Energy bounds for the spin-½ transverse-field Ising chain with bonds from the substitution A → AB, B → BBBA

An infinite chain has spins Sₙ of length ½ (ħ = 1). A bond of type A adds −0.25 SˣₙSˣₙ₊₁ to H, and one of type B adds −SˣₙSˣₙ₊₁. Each site adds −0.25 Sᶻₙ. The letters are those of the infinite word that A → AB, B → BBBA generates. Bound the ground-state energy per site, e.

Bounds are rounded outwards (lower ones down, upper ones up). Gaps come from the printed bounds.

The word begins ABBBBABBBABBBABBBAABBBBA. The letter counts transform by [[1, 1], [1, 3]], with leading eigenvalue 2 + √2, so A and B have frequencies (2 − √2)/2 and √2/2. Counting longer words in the substituted ones gives theirs likewise. Share each term equally among the windows of three spins that hold it. H is the sum of the windows' operators, so e is at least the mean of their lowest levels.

bonds | frequency | operator | lowest level
AA | (8 − 5√2)/14 | −0.125 Sˣ₁Sˣ₂ − 0.125 Sˣ₂Sˣ₃ − (1/12) Sᶻ₁ − (1/12) Sᶻ₂ − (1/12) Sᶻ₃ | −0.1367
AB | (3 − √2)/7 | −0.125 Sˣ₁Sˣ₂ − 0.5 Sˣ₂Sˣ₃ − (1/12) Sᶻ₁ − (1/12) Sᶻ₂ − (1/12) Sᶻ₃ | −0.1998
BA | (3 − √2)/7 | −0.5 Sˣ₁Sˣ₂ − 0.125 Sˣ₂Sˣ₃ − (1/12) Sᶻ₁ − (1/12) Sᶻ₂ − (1/12) Sᶻ₃ | −0.1998
BB | (−6 + 9√2)/14 | −0.5 Sˣ₁Sˣ₂ − 0.5 Sˣ₂Sˣ₃ − (1/12) Sᶻ₁ − (1/12) Sᶻ₂ − (1/12) Sᶻ₃ | −0.2715

So e ≥ −0.2301.

From above, cut the chain into blocks in symmetrized ground states, so that cut bonds average to zero. For example, open blocks have ground energies −0.258 for A, −0.354 for B, −0.622 for AAB, −0.623 for ABA, −0.737 for ABB, −0.721 for BAB and −0.857 for BBB. Optimized cuts give e ≤ −0.170 for blocks of up to 2 spins, −0.201 for 4, −0.2106 for 6, −0.2130 for 8, −0.2139 for 10, −0.2143 for 12 and −0.2156 for 14. With up to six, the main blocks are BBB (48% of the spins), ABBBB (25%) and BBBB (10%). After 5 substitutions A and B become blocks of 232 and 560 spins that tile the chain with the frequencies of A and B. On them, matrix-product states of bond dimension 16 have energies of at most −50.489 and −122.167, so the mean energy over the mean length gives e ≤ −0.21807.

In the optimized lower bounds below, each window may pass to the next any operator on their common spins, which can beat the shares printed above. A gap is the distance to −0.21807, as a fraction of |e| ≈ 0.21807.

spins | words | equal shares | gap | optimized | gap | time
3 | 4 | −0.2301 | 5.5% | −0.2250 | 3.2% | 0.07 s
4 | 7 | −0.2267 | 4.0% | −0.2211 | 1.4% | 0.2 s
5 | 10 | −0.2248 | 3.1% | −0.2194 | 0.61% | 0.4 s
6 | 13 | −0.2236 | 2.5% | −0.21876 | 0.32% | 5 s

Hence −0.21876 ≤ e ≤ −0.21807. The lower bound comes from the optimized windows of six spins in this table, by a separate certificate that is not printed.